Barta bounds for the 4fφ level of FeH²⁶⁺ at R = 0.6

An electron in ℝ³ has H = −½Δ − 26/r_A − 1/r_B in atomic units, with A and B fixed 0.6 apart. With ξ = (r_A+r_B)/0.6 and η = (r_B−r_A)/0.6, 4fφ is ρ³e^(3iφ)f(ξ)g(η), in cylindrical ρ and φ, where f has no node and g has no node. We enclose its energy E without any integral.

Bounds are rounded outwards (lower ones down, upper ones up). Gaps come from the printed bounds.

The atomic ψ = ρ³e^(3iφ)exp(−(13/2)r_A) has Hψ/ψ = −169/8 − 1/r_B, which has no floor. With both cusps, ρ³e^(3iφ)exp(−(13/2)r_A − (1/4)r_B) has Hψ/ψ = −677/32 − (13/8)cos θ, where AB subtends θ at the electron, so −729/32 ≤ E ≤ −625/32.

For E = −(50/9)p², 2r_Ar_B(H−E) acts on fg as the sum of
X = −(ξ²−1)∂² − 8ξ∂ + p²(ξ²−1) − 16.2ξ and Y = −(1−η²)∂² + 8η∂ + p²(1−η²) − 15η.
X's lowest eigenvalue α and Y's lowest β grow with p and cancel at 4fφ, so α + β ≥ 0 at some p proves E ≥ −(50/9)p². By Barta's inequality they lie within the ranges of Xf/f and Yg/g for positive trial functions.

From below, take p = 2.04, t = (ξ−1)/(ξ+1) in [0,1), and f = (ξ+1)^(−0.02) e^(−2.04ξ). Then Xf/f has the term (4.08×3.98 − 16.2)ξ ≥ 0.0384, and the rest is 0.162 + 0.060t, which runs from 0.162 at t = 0 to 0.221 at 1. Adding the ξ term's 0.0384, α ≥ 0.20.
Put g = exp(∫v dη) with v = 1.88. Then Yg/g = 4.162 − 15η − 4.162η² − (1−η²)(3.534) + 8η(1.88)
= 0.627 + 0.04η − 0.627η²,
whose turning and end values are −0.040 at η = −1, 0.628 at 0.03 and 0.040 at 1. So β ≥ −0.04, α + β ≥ 0.16, and E ≥ −(50/9)(2.04)² ≥ −23.12. Here and below, coefficients are shown rounded, but each step and value uses the exact ones.

From above, take p = 1.995, and f = (ξ+1)^(0.06) e^(−1.995ξ). Then Xf/f has the term (3.99×4.06 − 16.2)ξ ≤ −0.0006, and the rest is −0.4794 − 0.1836t, which runs from −0.4794 at t = 0 to −0.6630 at 1. Adding the ξ term's −0.0006, α ≤ −0.480.
Put g = exp(∫v dη) with v = 1.9. Then Yg/g = 3.9800 − 15η − 3.9800η² − (1−η²)(3.61) + 8η(1.9)
= 0.3700 + 0.2η − 0.3700η²,
whose turning and end values are −0.2000 at η = −1, 0.3971 at 0.27 and 0.2000 at 1. So β ≤ 0.398, α + β ≤ −0.082, and E ≤ −(50/9)(1.995)² ≤ −22.11.

At p = 2.04, β's floor −0.04 becomes −15.00 without the coefficient 1.88.

Tuning p and the polynomials in the two exponents, of the listed degrees in t and η, gives these bounds on E. It starts from a fit to the finite-difference results below. The slack is how far the floors lie under α and β at the true p.
degrees | lower | upper | gap/(−E) | slack under α, β | time
0, 0 | −56.2 | −9.2 | 211% | 0.08, 15 | 2 ms
0, 1 | −22.79 | −22.21 | 2.6% | 0.08, 0.4 | 20 ms
1, 2 | −22.321 | −22.289 | 0.14% | 0.0003, 0.02 | 50 ms
1, 3 | −22.3045 | −22.2952 | 0.042% | 0.0003, 0.003 | 50 ms
2, 4 | −22.30122 | −22.30092 | 0.0013% | 2×10⁻⁵, 0.0002 | 60 ms
3, 6 | −22.3010179 | −22.3010149 | 1.3×10⁻⁵% | <10⁻⁶, 2×10⁻⁶ | 90 ms

Finite differences, uncertified, give E ≈ −22.3010 and α = −β ≈ −0.3914.